Zero-point isotope shift between ²⁰⁹Bi²H and ²⁰⁹Bi³H

The ³Σ⁻ state of ²⁰⁹Bi²H, not rotating and with electron spin ignored, is modelled in cm⁻¹ on the whole line by

H = −16.563 d²/dx² + V, V = 23980y² + 300y³ + 700y⁴ − 500y⁵, y = 1 − e⁻ˣ < 1.

Here x = 1.4(r − 1.809) for a bond length r in Å, and the reduced mass 1.9949 u gives the kinetic coefficient K = 16.563. V was fitted to CCSD(T)/def2-TZVPP energies from 1.44 to 2.54 Å (rms error 7 cm⁻¹ about its unrounded minimum) and made to keep a single well outside that range; the rounded numbers define H.

For ²⁰⁹Bi³H (reduced mass 2.9731 u) V is the same and K = 11.113. With E(K) the lowest eigenvalue, bound Δ = E(16.563) − E(11.113), and the rms spread of r in ²⁰⁹Bi²H. All claims are about this model, not about experiment.

Bounds, including derived ones and any figure marked "at least", are rounded outwards (lower ones down, upper ones up). Percentages of Δ come from the printed bounds, and ⟨V⟩ is the printed upper bound less the kinetic energy.

Sturm's theorem gives V ≥ 23978(y + 0.0001)² − 0.21, a Morse curve, so at each K used below

E(K) ≥ 1.0001√(23978K) − K/4 − 0.21.

This is 625.908 for ²⁰⁹Bi²H and 513.268 for ²⁰⁹Bi³H. The state exp(−px − be⁻ˣ) has kinetic energy Kp/2. For ²⁰⁹Bi²H, p = 37.61 and b = 38.1 give 311.467215 and ⟨V⟩ ≈ 315.030267, so E ≤ 626.497482, with energy variance 0.9959. For ²⁰⁹Bi³H, p = 46 and b = 46.5 give 255.599000 and ⟨V⟩ ≈ 258.128279, so E ≤ 513.727279, with energy variance 1.180. From V ≥ 24000y² − 4, the next levels are at least 1850 and 1520. Temple's inequality subtracts 0.9959/1223.5 and 1.180/1006.3, leaving the lower bounds 626.496667 and 513.726106.

Subtracting gives 112.1 ≤ Δ ≤ 113.3 with the Morse bound. But H is linear in K, so E(K) is concave, and the slope Δ/5.45 lies between those of chords reaching a distance h further out on either side, to fictitious masses. Errors in E are then multiplied by 5.45/h, while curvature costs more as h grows. With h = 2, the Morse formula gives E(18.563) ≥ 662.376 and E(9.113) ≥ 465.01, so

(662.376 − 626.497482)/2 ≤ Δ/5.45 ≤ (513.727279 − 465.01)/2, or 97 ≤ Δ ≤ 133.

The table repeats this with three grades of bound on E, each also calculated at the fictitious masses. The last multiplies the trial state by a sextic in y (6 ms per mass), which gives [626.497155, 626.497156] and [513.726447, 513.726448] for the two real ones.

Δ from | Morse | Temple | Temple, 7 functions
subtraction | [112.1, 113.3] | [112.7693, 112.7714] | [112.770707, 112.770709]
h = 6 | [93, 150] | [94, 150] | [94, 150]
h = 2 | [97, 133] | [99, 132] | [99, 132]
h = 0.4 | [93, 133] | [101, 127] | [101, 127]
h = 0.1 | [70, 151] | [102, 126] | [102, 126]
h = 0.02 | [−59, 251] | [102, 126] | [102, 126]

With the Morse bound, subtraction (1.1% of Δ) beats the best chords (32%, at h = 2). With Temple's, subtraction (0.0019% of Δ) beats the best chords (21%, at h = 0.1). With 7 functions, subtraction (1.8×10⁻⁶% of Δ) beats the best chords (21%, at h = 0.1). The table's best ends give 112.770707 ≤ Δ ≤ 112.770709 cm⁻¹. The harmonic rule √23980·(√16.563 − √11.113) = 113.996 is too high by at least 1.2; less the Morse term 5.45/4 it is 112.634, too low by at least 0.13.

The slope dE/dK is ⟨−d²/dx²⟩. Chords to K = 16.563 ± 0.02, with 11 functions, put it between 18.7944 and 18.8059, so Heisenberg's inequality gives Var x ≥ 1/(4·18.8059). In the other direction, the sum rule Σₙ(Eₙ − E₀)|x₀ₙ|² = 16.563 gives Var x ≤ 16.563/(E₁ − E₀). From V ≥ 24000y² − 4, E₂ ≥ 3044, and Lehmann's method with 10 functions proves E₁ − E₀ ≥ 1229.29. Dividing by the scale 1.4 Å⁻¹, the rms spread of r in ²⁰⁹Bi²H lies in [8.235, 8.292] pm. A grid solution has 8.264 pm, with 1.3% of the sum rule beyond n = 1 (both uncertified). The harmonic value 8.1880 pm is too low by at least 0.046 pm.

Gaps and ratios use the printed bounds unless stated. Intermediate decimals and uncertified values are each rounded from full precision.